Three charged spinless bosons on a sphere around a monopole

Three charged spinless bosons move on a continuous sphere of radius R = 1 bohr, pierced evenly by five flux quanta (all Landau levels, no Zeeman term). In units of R and ħ²/mR², and with kinetic momenta π, H = Σ½πᵢ² + ΣV over three pairs, with V = 1/r along the chord r. E is the lowest level with L = 11/2.

Bounds are rounded outwards (lower ones down, upper ones up). Gaps come from the printed numbers.

Shells l = 5/2, 7/2, 9/2, 11/2, … have energies 1.25, 4.75, 9.25, 14.75, … This symmetry first occurs in the configuration (5/2)³, and has 1, 2, 3, 3, 1, 6, 3, … multiplets at kinetic energies 3.75, 7.25, 10.75, 11.75, 14.25, 15.25, 17.25, … So r ≤ 2 gives E ≥ 3.75 + 3 × 0.5 = 5.25.

In Legendre polynomials 1/r = ΣPₖ and r = 4/3 − (4/5)P₁ − (4/21)P₂ − (4/45)P₃ − (4/77)P₄ − … By exchange symmetry and angular momentum J, that state and the first of some other symmetries have these numbers of pairs.
pair | J | ⟨1/r⟩ = ⟨P₀⟩ + ⟨P₁⟩ + … | ⟨r⟩ | L = 11/2 | L = 9/2 | L = 7/2 | L = 15/2
(5/2)², symmetric | 1 | 1 − 31/49 + 23/98 − 11/294 − 1/294 + … = 130/231 | 1800/1001 | 0 | 0 | 9/7 | 0
(5/2)², symmetric | 3 | 1 − 11/49 − 29/196 + 79/1764 + 19/1764 + … = 1105/1617 | 1.5366 | 14/9 | 13/6 | 2/3 | 0
(5/2)², symmetric | 5 | 1 + 25/49 + 25/196 + 25/1764 + 1/1764 + … = 4199/2541 | 0.89959 | 13/9 | 5/6 | 22/21 | 3
For L = 11/2, first order is 3.75 + 1 × (1.0630 + 2.3869), so E ≤ 7.200. Bazley's V ≥ Π(ΠV⁻¹Π)⁻¹Π, with Π projecting on this configuration, puts 1/⟨r⟩ for ⟨1/r⟩, giving 3.75 + 1 × (1.0123 + 1.6057) ≈ 6.368. The untouched levels start at 7.25, so E ≥ 6.368.

Projecting V + c on all products under a kinetic cut leaves the others above cut − 3c. For example 1/(V + 15.4) ≈ 0.0612 − 0.00318P₁ − 0.00280P₂ − 0.00250P₃ − … Against Rayleigh–Ritz there, relative to the Coulomb shift 3.16:
cut | multiplets | c | lower | upper | gap | time
10.75 | 3 | 1.2 | 6.689 | 7.050 | 11% | 10 ms
15.25 | 10 | 2.7 | 6.770 | 6.958 | 5.9% | 20 ms
20.75 | 26 | 4.6 | 6.812 | 6.928 | 3.7% | 40 ms
27.75 | 55 | 6.9 | 6.833 | 6.917 | 2.7% | 0.13 s
38.75 | 111 | 10.6 | 6.850 | 6.911 | 1.9% | 0.41 s
53.25 | 229 | 15.4 | 6.861 | 6.907 | 1.5% | 1.5 s
At the last cut c = 0 would give 6.809. Altogether 6.861 ≤ E ≤ 6.907. In the trial state's main configurations, the projected (and trial) state has weight 0.957 (0.952) in (5/2)³, 0.032 (0.035) in (5/2)²(7/2), 0.006 (0.007) in (5/2)(7/2)², 0.002 (0.003) in (5/2)²(9/2) and 0.001 (0.002) in (5/2)(7/2)(9/2), and its pairs average P₁ ≈ 0.035 (0.030), P₂ ≈ −0.033 (−0.036) and P₃ ≈ 0.0005 (−0.003).

The same method encloses those other symmetries' lowest levels.
symmetry | first in | first order | lowest level | against E
L = 9/2 | (5/2)³ | 3.75 + 1 × (1.4806 + 1.3771) ≈ 6.608 | [6.360, 6.387] | 0.474 to 0.547 below
L = 7/2 | (5/2)³ | 3.75 + 1 × (0.7236 + 0.4556 + 1.7312) ≈ 6.660 | [6.394, 6.432] | 0.429 to 0.513 below
L = 15/2 | (5/2)³ | 3.75 + 1 × (4.9575) ≈ 8.708 | [7.795, 7.875] | 0.888 to 1.014 above